Two spinless fermions in a double well, in one dimension

Two spinless fermions (ħ = m = 1) move in the continuum on the whole line, in the potential v(x) = −3/cosh²((x + 1.25)/0.75) − 3/cosh²((x − 1.25)/0.75). They have the Gaussian repulsion w(r) = 4 exp(−4r²). E is the lowest level, and E′ the second level.

Bounds, including those on v and orbital energies, are rounded outwards (lower ones down, upper ones up). Gaps come from the printed numbers.

Cutting the line at ±13 with Neumann conditions can only lower E, and v ≥ −0.001 outside. With one or two particles out there, their repulsion dropped and the rest bounded as below, the energy is at least −1.885 − 0.001 = −1.886 or −2 × 0.001 = −0.002. So a lower bound for |x| < 13 holds on the whole line, up to −1.886.

Inside the cuts, orbitals 1 to 4 have energies of at least −1.8848, −1.6919, −0.2813, 0.0022. Dropping w gives E ≥ −1.8848 − 1.6919 = −3.5767.

A preliminary trial state gives E ≤ −3.56. Bazley's inequality w ≥ P[P(w + c)⁻¹P]⁻¹P − c holds for any projection P and shift c > 0. If P keeps the orbital products with energy under the cutoff −3.56 + c, all others stay at or above −3.56, and a finite matrix gives the bound. For the orbitals (1,2) alone, ⟨w⟩ ≈ 0.8606 − 0.8444 ≈ 0.0162 would become 1/0.66236 − 1.5 ≈ 0.0098 at c = 1.5. The cutoff −2.06 keeps (1,2) and (1,3), where 1/(w + 1.5) ≈ [[0.662, 0], [0, 0.637]]. From unrounded entries and orbital energies, H becomes [[−3.567, 0], [0, −2.096]], which gives −3.567. The best trial state's main configurations in the first eight orbitals have these uncertified weights.
orbitals | energy | in that matrix's lowest state | in the best trial state
(1,2) | −1.8848 − 1.6919 = −3.5767 | 1.0000 | 0.9993
(2,3) | −1.6919 − 0.2813 = −1.9732 | left out | 0.0004
all others | – | under 0.0005 | 0.0003

Rayleigh–Ritz with walls at ±13 gives upper bounds, and gaps are relative to w's effect, 0.0137.
c | cutoff | Neumann states | lower | upper | gap | time
1.5 | −2.06 | 2 | −3.5669 | −3.5603 | 48% | 20 ms
3 | −0.56 | 26 | −3.5651 | −3.5615 | 26% | 30 ms
7 | 3.44 | 226 | −3.5637 | −3.5623 | 10% | 70 ms
20 | 16.44 | 928 | −3.56314 | −3.56303 | 0.80% | 1.1 s
So −3.56314 ≤ E ≤ −3.56303. Removing one particle leaves one particle in [−1.88472, −1.88471], costing 1.67831 to 1.67843.

The same method encloses the other state.
state | bound without w (inside the cuts) | main orbitals and weight | lower | upper | minus E
second level | −2.1661 | (1,3), 97% | −2.07839 | −2.07777 | [1.48464, 1.48537]

Other repulsions give:
w | E | E′ − E
0.4 exp(−4r²) | [−3.57500, −3.57498] | [1.42082, 1.42092]
exp(−4r²) | [−3.57273, −3.57270] | [1.43460, 1.43506]
2 exp(−4r²) | [−3.56925, −3.56916] | [1.45406, 1.45555]
6 exp(−4r²) | [−3.55804, −3.55760] | [1.50400, 1.50974]